# A lower bound that keeps the on-site repulsion, by freezing one spin at a time: one C–H σ bond and one C–O π bond of ethyl formate with the three bonds at C4 each 24° out of plane

Ethyl formate (C₃H₆O₂, SMILES CCOC=O, with its heavy atoms numbered from the left), with the three bonds at C4 each 24° out of plane. Bond lengths in Å: C4–O5 1.19; C4–H11 1.10. We keep 4 electrons in 4 atom-centred combinations of RHF/6-31G orbitals, and freeze the other 36. They are 1 = sp(C4→H11), 2 = s(H11), 3 = p(C4), 4 = p(O5). Only the Coulomb integrals (pp|qq) and the larger exchange integrals (pq|pq) are kept, and the mean field of the others is included in h.

H = Σ h_pq E_pq + ½ Σ (pq|rs) (E_pq E_rs − δ_qr E_ps), where E_pq = a†_p↑ a_q↑ + a†_p↓ a_q↓. It is defined by these rounded integrals, in units of 5 millihartree, with h_pq = h_qp and (pq|rs) = (qp|rs) = (rs|pq). Any others are zero.
h11 = −392, h22 = −299, h33 = −348, h44 = −338, h12 = −77, h13 = 15, h14 = −13, h23 = −24, h24 = 5, h34 = −36
(11|11) = 166, (11|22) = 96, (11|33) = 121, (11|44) = 69, (22|22) = 159, (22|33) = 71, (22|44) = 54, (33|33) = 130, (33|44) = 73, (44|44) = 160
(13|13) = 13

Proved bounds are rounded outwards, gaps and percentages come from the printed bounds, and a number after “at most” is rounded up. Means, estimates and other approximate numbers below are rounded one at a time, so a list of them can miss its exact total in the last digit, and one that shows as zero may just be small.

The aim is to bound the lowest energy E of 4 electrons from below, by an argument whose matrices have only one row for each orbital. Write n1 = E_11, T12 = E_12 + E_21 and so on, and |A|² = A†A.

## A trial state

For an upper bound use a Gutzwiller state ψ. Start from the determinant with these molecular orbitals, given as unnormalized combinations of orbitals 1 to 4:
two electrons in each of (20, 17, 0, 0) and (0, 1, 9, 20)
Expand it in occupations of the original orbitals, and multiply each term by g_p for every doubly occupied p, with g = (0.85, 0.8, 1, 0.4).
Summing exactly over its 25 determinants gives, for the occupations and the main hops,
⟨n1⟩ ≈ 1.16, ⟨n2⟩ ≈ 0.85, ⟨n3⟩ ≈ 0.80, ⟨n4⟩ ≈ 1.19, ⟨T12⟩ ≈ 1.94, ⟨T13⟩ ≈ −0.08, ⟨T14⟩ ≈ −0.09, ⟨T23⟩ ≈ 0.09, ⟨T34⟩ ≈ 1.78
The one-electron part of H has the mean −1604.55 and the repulsion 529.05, both rounded up, so E ≤ −1075.50.

## Dropping the fluctuations

Measure the charges from round values near their means, δn = n − (1.2, 0.8, 0.8, 1.2), and let W = ½ Σ (pp|qq) δn_p δn_q, summed over all p and q. Each exchange integral contributes ½ (pq|pq)(T_pq² − n_p − n_q) to H. Centre its square in the same way, and let
X = 6.5(T13 + 0.1)²
Then
H − W − X = −802.305 − 25.9 n1 − 14.5 n2 − 25.9 n3 − 41.6 n4 − 77 T12 + 13.7 T13 − 13 T14 − 24 T23 + 5 T24 − 36 T34
Call the matrix of this one-electron operator F. Its eigenvalues, rounded down and checked exactly, are −100.05, −68.41, −9.27 and 69.81. The Coulomb matrix (pp|qq) is positive definite, so dropping W and X and filling the lowest levels gives Onsager's bound, E ≥ −802.305 − 2·100.05 − 2·68.41 = −1139.225.

That is about 63.73 below the upper bound, and ⟨W⟩ in ψ accounts for 47.80 of it, because hopping keeps the charges fluctuating:
⟨δn1²⟩ ≈ 0.40, ⟨δn2²⟩ ≈ 0.40, ⟨δn3²⟩ ≈ 0.29, ⟨δn4²⟩ ≈ 0.29

## How much on-site repulsion can be kept

The next argument can handle on-site terms ½ u_p δn_p², so take as much of them out of W as leaves the rest a sum of squares. Then Σ u_p c_p² can't exceed Σ (pp|qq) c_p c_q for any charges c that add up to zero. The tightest limits from moving one charge between two orbitals, along with the tightest for each orbital, are
u1 + u2 ≤ 133, u1 + u3 ≤ 54, u3 + u4 ≤ 144
W is smallest on a pattern of charges near c = (−4, 1, 4, −1), which gives the limit 16 u1 + u2 + 16 u3 + u4 ≤ 843.
Each unit of u_p gains about ½ ⟨δn_p²⟩, and the estimates here use unrounded values. Equal values can go up to about 24.2, for an estimated gain of 16.8. By this estimate, it is better to spend where the fluctuation is largest for its coefficient in these limits. Within the limits from every possible c, we maximize a weighted sum of the √(u_p + ū), where ū is the limit for equal values. We try weighting by the fluctuations, and then by how fast each u_p raises the next argument's bound, and keep the u with the higher bound. Tuning numerically gives
u = (18, 84, 12, 86), with an estimated gain of 34.8.
With these values, the rest of W is smallest on a pattern of charges near c = (1, −1, −1, 1), which gives the limit u1 + u2 + u3 + u4 ≤ 207.
The δn add up to zero, so eliminate δn4 from W′ = W − ½ Σ u_p δn_p² and complete the square in each of the others in turn. The weights are about 42, 7.4 and 1.7, all positive, so W′ ≥ 0, and dropping it leaves a Hubbard model.

## Freezing one spin at a time

Let z_p = n_p − 1 and s_pσ = 2 a†_pσ a_pσ − 1, which is ±1. Then ½ u_p z_p² = Δ_p (1 + s_p↑ s_p↓), with Δ = u/4. Following Langer and Mattis, give half of this interaction to each spin. The up electrons then move in a potential ±Δ_p that the down electrons set:
K↑ = Σ M_pq (a†_p↑ a_q↑ − ½ δ_pq), with M_pq = f_pq + δ_pq Δ_p s_p↓,
and likewise for K↓. Off the diagonal, f = F. On it, f_pp = F_pp − u_p z̄_p − μ − v_p, where z̄ = z − δn is roughly the mean of z, and μ is a chemical potential, which is tuned, and usually puts zero between the filled and empty eigenvalues of f, or near a half-filled one. The terms v_p z_p are held back to cancel ones that the squares will produce, so v is adjusted to match those, both before and after the squares are rounded. Take
Δ = (4.5, 21, 3, 21.5)
z̄ = (0.2, −0.2, −0.2, 0.2)
μ = −37
v = (−0.9, 3.1, 0.9, −6.6)
Then f has the diagonal (8.4, 36.2, 12.6, −15.2). The constant gains tr F + Σ Δ + ½ Σ u z̄² + μ Σ z, and becomes −802.305 − 107.9 + 50 + 4 = −856.205. So
H ≥ K↑ + K↓ − 856.205 − 0.9 z1 + 3.1 z2 + 0.9 z3 − 6.6 z4

For two vectors χ and φ, let C = Σ χ_p a_p↑ and B = Σ (Mφ)_p a_p↑. The s_p↓ commute with every a_q↑, so B†B + BB† is just |Mφ|², and the terms with six fermion operators cancel between these two squares:
|wC + B|² + |wC† − B†|² = w² |χ|² + |Mφ|² + w ([C†, B] + [B†, C])
If the χ and φ run over dual bases, the commutators add up to 4K↑. Since s² = 1, |Mφ|² = φ·Qφ + 2 Σ Δ_p φ_p (fφ)_p s_p↓, where Q = f² + Δ². So, dividing by 4w and adding the two spins,
K↑ + K↓ ≥ −Σ (w |χ|² + φ·Qφ/w)/2 − Σ r_p z_p, with r_p = Δ_p Σ φ_p (fφ)_p/w,
where the unlabelled sums run over the basis, and each member has its own w > 0. Call the first sum the cost. The lower triangle of Q, rounded, is
1: 6377
2: −3828, 8281
3: 2604, −2406, 2227
4: −790, 1970, −205, 2183

## Choosing the basis

The simplest choice makes χ = φ each orbital in turn, with w = √Q_pp. The cost is then about 79.9 + 91.0 + 47.2 + 46.7 = 264.8, which would give about −1121.0 if the terms in z still cancelled. That wastes the off-diagonal part of Q. Replacing the basis vector φ⁽ᵏ⁾ by φ⁽ᵏ⁾ − x φ⁽ʲ⁾, and χ⁽ʲ⁾ by χ⁽ʲ⁾ + x χ⁽ᵏ⁾, keeps the bases dual. To second order it is best at x = Q_jk/(w_j (w_j + w_k)), where it gains Q_jk²/(2 w_j w_k (w_j + w_k)). These are the pairs with a Q_jk that is not rounded to zero, or the twelve largest if there are more, worked out from the unrounded Q.

| j, k | x | estimated gain |
| --- | --- | --- |
| 1, 2 | −0.28 | 5.90 |
| 1, 3 | 0.26 | 7.08 |
| 1, 4 | −0.08 | 0.66 |
| 2, 3 | −0.19 | 4.88 |
| 2, 4 | 0.16 | 3.31 |
| 3, 4 | −0.05 | 0.10 |

No basis can bring the cost below the trace of √Q, which is about 243.7. That is reached when Σ w χχᵀ = √Q, so take the χ from completing squares in √Q, which to first order gives the x above. We choose the basis before the last adjustment of v, and so with a Q slightly different from the one shown. The dual vectors φ form a triangular matrix. Round it to one decimal, move entries below its diagonal by 0.1 where that lowers the cost, and drop those that gain almost nothing. The χ are then the exact duals of the φ, and are shown rounded. Each w is near √(φ·Qφ/|χ|²), and each cost (w |χ|² + φ·Qφ/w)/2 is rounded up.

| φ | χ | φ·Qφ | w | cost |
| --- | --- | --- | --- | --- |
| (1, 0, 0, 0) | (1, −0.3, 0.23, −0.04) | 6376.5 | 75 | 85.43 |
| (0.3, 1, 0, 0) | (0, 1, −0.1, 0.19) | 6559 | 79 | 82.84 |
| (−0.2, 0.1, 1, 0) | (0, 0, 1, 0.1) | 1196 | 34 | 34.76 |
| (0, −0.2, −0.1, 1) | (0, 0, 0, 1) | 1693.5 | 41 | 41.16 |

They give r ≈ (−0.88, 3.16, 0.90, −6.61). Since |z_p| ≤ 1, what is left of Σ (v_p − r_p) z_p is at least −0.09. Hence
E ≥ −856.205 − 85.43 − 82.84 − 34.76 − 41.16 − 0.09 = −1100.485
which closes 61% of the gap between Onsager's bound and the upper bound.

## Where the slack is

The lower bound is at most 24.99 below the upper bound. Evaluating each nonnegative part in ψ shows where that slack lies.

| part | slack |
| --- | --- |
| W′, the repulsion that was dropped | 12.98 |
| X, the exchange squares | 6.68 |
| the squares of the first row | 1.01 |
| the squares of the second row | 0.67 |
| the squares of the third row | 2.30 |
| the squares of the fourth row | 1.21 |
| rounding, and the leftover terms in z | 0.13 |
| rounding of the total and of the rows above | 0.01 |

## Result

So, rounding outwards, −1100.49 ≤ E ≤ −1075.50 is proved for this Hamiltonian. The window is 24.99 wide (about 125 millihartree). Diagonalizing in floating point gives E ≈ −1076.68, which isn't part of the proof.